Three biased qubits on a triangle with YY coupling, and one mode with anisotropic coupling

With Pauli matrices X, Y, Z and an untruncated oscillator a, in units of a's quantum,
H = 0.5(X₁ + Z₁ + X₂ + Z₂ + X₃ + Z₃) + Y₁Y₂ + Y₁Y₃ + Y₂Y₃ + a†a + [(0.5(X₁ + X₂ + X₃) − 0.25i(Y₁ + Y₂ + Y₃))a† + h.c.].
Bound the ground energy E from below, by sums of squares and by constraints on the ground state's moments.

Bounds are rounded outwards (lower ones down, upper ones up). Gaps and percentages come from the printed numbers.

H is real and commutes with permutations of the qubits. A Ritz state with up to 16 quanta gives E ≤ −4.24060322, which is S ≈ 1.56 below the uncoupled level at −2.678. Dropping the square A†A with A = 0.5(X₁ + X₂ + X₃) − 0.25i(Y₁ + Y₂ + Y₃) + a leaves −0.9375 + 0.5(X₁ + X₂ + X₃) + 0.25(Z₁ + Z₂ + Z₃) − 0.5(X₁X₂ + X₁X₃ + X₂X₃) + 0.875(Y₁Y₂ + Y₁Y₃ + Y₂Y₃), so E ≥ −4.3925, a gap of 0.097 S.

Any other squares A†A may be dropped too, if what remains acts on the qubits alone. Letting A combine a, a† and qubit operators of the same symmetry gives −4.2442, closing 98% of that gap. Further terms in A, the best pair first, with the runners-up in brackets:
(X₁X₂a + X₁X₃a + X₂X₃a) and (X₁X₂a† + X₁X₃a† + X₂X₃a†): −4.2428, 99% closed (in their place, the pair with (Z₁Z₂a + Z₁Z₃a + Z₂Z₃a) would reach about −4.2431 and that with (Y₁Y₂a + Y₁Y₃a + Y₂Y₃a) −4.2441).
X₁X₂X₃a and X₁X₂X₃a†: −4.24091, 99.8% closed (in their place, the pair with (X₁a + X₂a + X₃a) would reach about −4.24093 and that with (Y₁Y₂a + Y₁Y₃a + Y₂Y₃a) −4.24218).

Allowing every A that is linear in the oscillator is the same as minimizing ⟨H⟩ over moments of degree 2 with all ⟨A†A⟩ ≥ 0, and gives −4.24060324. An eigenstate also has ⟨[H, O]⟩ = 0.
A ground state has ⟨O†[H, O]⟩ ≥ 0 as well, since O cannot lower its energy. One case limits the fourth moment:
O = a²: ⟨X₁a†²a + X₂a†²a + X₃a†²a − 0.5i(Y₁a†²a + Y₂a†²a + Y₃a†²a) + 2a†²a²⟩ ≤ 0.

In the table O runs over the products whose commutator fits the degree, and ⟨Oᵢ†[H, Oⱼ]⟩ is a positive matrix. A row keeps the bound from a subset of its constraints if that came out higher.
constraints | moments | lower bound | gap/S | time
degree 2: squares | 65 | −4.24060324 | 1.3e-8 | 20 ms
and [H, O] | 65 | −4.24060324* | 1.3e-8 | 20 ms
and O†[H, O] | 65 | −4.24060324* | 1.3e-8 | 0.1 s
degree 4: squares alone | 158 | −4.24060324 | 1.3e-8 | 70 ms
and O†[H, O] for O = a² | 158 | −4.24060324* | 1.3e-8 | 0.1 s
and [H, O] | 158 | −4.24060323* | 6.4e-9 | 0.1 s
and O†[H, O] | 158 | −4.24060323* | 6.4e-9 | 3 s
*Proved, but the solver was too inaccurate to tell whether these constraints give more.
Squares of degree 4 alone gain nothing, as their quartic terms cannot cancel. The solver's residuals are bounded with the ground state's ‖aᵏψ‖ ≤ 2.25ᵏ, which follows from taking those powers for O. Maximizing ⟨H⟩ under the last row's constraints gives E ≤ −4.2392 with no trial state.

With ⟨H⟩ held below the Ritz bound, the sixth row encloses these moments of the equal mixture of ground states:
moment | first row's optimum (uncertified) | proved
⟨X₁⟩ | −0.928 | [−0.9282, −0.9281]
⟨Z₁⟩ | −0.240 | [−0.2398, −0.2397]
⟨Y₁Y₂⟩ | −0.176 | [−0.1758, −0.1757]
⟨X₁a⟩ | −1.297 | [−1.2973, −1.2972]
⟨iY₁a⟩ | −0.006 | [−0.0062, −0.0061]
⟨a²⟩ | 1.941 | [1.9412, 1.9413]
⟨a†a⟩ | 1.940 | [1.9397, 1.9398]